Do 6dπ and 6hσ cross in NaH¹¹⁺?

An electron in ℝ³ has H = −½Δ − 11/r_A − 1/r_B in atomic units, with A and B fixed R apart. In ξ = (r_A+r_B)/R and η = (r_B−r_A)/R, the level 6dπ has axial angular momentum m = 1, 3 nodes in ξ and one node in η, and 6hσ has m = 0, no node in ξ and 5 nodes in η (the names are those of the united atom). Are their energies E(R) ever equal?

Bounds are rounded outwards (lower ones down, upper ones up). The column "apart by at least" and the percentage come from the printed bounds.

6dπ starts from charge 12's 6d as −2 − 0.06984R². 5pπ and 6dπ never cross, so at large R they end at −121/50 (n = 5 on A) and −121/72 (n = 6 on A), 6dπ with parabolic numbers n₁ = 3, n₂ = 1. There it is about −121/72 − 1/R + 18/(11R²).
6hσ starts from charge 12's 6h as −2 − 0.01140R². The levels 1sσ, 2pσ, … differ only in η nodes and never cross. At large R the first 5 go to A's n = 1 to 5, so 6hσ ends at −121/72 on A, with n = 6 and parabolic numbers n₁ = 0, n₂ = 5. There it is about −121/72 − 1/R − 45/(11R²).
These series put 6dπ lower at small R and 6hσ lower at large R.

With E = −2p²/R², 2r_Ar_B(H−E) is the sum of X = −∂(ξ²−1)∂ + m²/(ξ²−1) + p²(ξ²−1) − 12Rξ on ξ > 1 and Y = −∂(1−η²)∂ + m²/(1−η²) + p²(1−η²) − 10Rη on |η| < 1. 6dπ pairs X's fourth eigenvalue α with Y's second β, and 6hσ the lowest with the sixth. As α + β grows with p and vanishes at the level, a level is above a trial energy exactly when its α + β > 0 there. On Laguerre and Legendre series, X and Y are diagonal plus a sum of squares. Dropping the squares beyond a cut gives exact floors under α and β, and zeroing the coefficients beyond it gives ceilings.
At R = 0.4 and p = 0.40025, 6dπ has α ≤ −6.229 and β ≤ 6.225, so α + β ≤ −0.004; 6hσ has α ≥ −30.137 and β ≥ 30.147, so α + β ≥ 0.01. So 6dπ < −2(0.40025/0.4)² < 6hσ.
At R = 0.5 and p = 0.5003, 6dπ has α ≥ −6.303 and β ≥ 6.312, so α + β ≥ 0.009; 6hσ has α ≤ −30.238 and β ≤ 30.231, so α + β ≤ −0.007. So 6hσ < −2(0.5003/0.5)² < 6dπ.
Hence they cross between 0.4 and 0.5. At 0.5, cuts at N Laguerre and L Legendre terms give:
N | L | 6hσ | 6dπ | apart by at least | time
7 | 7 | [−2.02, −2.00] | [−2.89, −2.00] | overlap | 7 ms
8 | 7 | [−2.02, −2.00] | [−2.74, −2.00] | overlap | 8 ms
10 | 7 | [−2.02, −2.00] | [−2.43, −2.00] | overlap | 9 ms
12 | 7 | [−2.02, −2.00] | [−2.19, −2.00] | overlap | 9 ms
15 | 7 | [−2.015, −2.002] | [−2.002, −2.001] | overlap | 9 ms
15 | 9 | [−2.00288, −2.00287] | [−2.00115, −2.00114] | 0.00172 | 8 ms

Bisecting [0.4, 0.5], with cuts that enclose each level to 1/30 of their difference before rounding:
R | 6dπ | 6hσ | lower | N, L (each the larger of the two levels')
0.45 | [−2.002425, −2.002424] | [−2.002328, −2.002326] | 6dπ | 16, 9
0.48 | [−2.00172, −2.00171] | [−2.00266, −2.00264] | 6hσ | 15, 9
0.46 | [−2.00221, −2.00220] | [−2.00244, −2.00243] | 6hσ | 15, 9
0.455 | [−2.002320, −2.002318] | [−2.002381, −2.002378] | 6hσ | 16, 9
0.452 | [−2.002383, −2.002382] | [−2.002348, −2.002347] | 6dπ | 16, 10
0.454 | [−2.002341, −2.002340] | [−2.002369, −2.002368] | 6hσ | 16, 10
0.453 | [−2.0023615, −2.0023614] | [−2.0023576, −2.0023575] | 6dπ | 16, 10
A crossing lies in [0.453, 0.454], a range of 0.22%. The product RE falls as R grows, by the virial theorem, so the energy there is between 0.454×(−2.0024)/0.453 ≥ −2.0069 and 0.453×(−2.0023)/0.454 ≤ −1.9978, using long cuts for 6dπ's floor at 0.454 and its ceiling at 0.453.

There, uncertified, 6dπ has kinetic energy 1.993, ⟨ξ⟩ = 5.97 and ⟨η⟩ = −0.03 in its eigenfunctions of X and Y, and 6hσ has 2.007, 12.1 and −0.04, so the slopes differ by 0.014/0.453 ≈ 0.031.

Since RE falls, on a stretch [x, y] the difference 6dπ − 6hσ is at least (y × 6dπ's floor at y − x × 6hσ's ceiling at x)/y:
on [1.173, 1.2], (1.173×2.016 − 1.2×1.958)/1.2 ≥ 0.0126;
on [1.147, 1.173], (1.147×2.015 − 1.173×1.96)/1.173 ≥ 0.0103;
on [1.123, 1.147], (1.123×2.015 − 1.147×1.962)/1.147 ≥ 0.0108;
on [1.101, 1.123], (1.101×2.014 − 1.123×1.963)/1.123 ≥ 0.0115;
on [1.08, 1.101], (1.08×2.013 − 1.101×1.965)/1.101 ≥ 0.00960;
on [1.06, 1.08], (1.06×2.013 − 1.08×1.966)/1.08 ≥ 0.00972;
on [1.041, 1.06], (1.041×2.012 − 1.06×1.968)/1.06 ≥ 0.00793;
on [0.5, 0.50024], (0.5×2.0028 − 0.50024×2.0012)/0.50024 ≥ 0.000639.
With 212 more such stretches, not shown, that excludes a crossing from 0.5 to 1.2.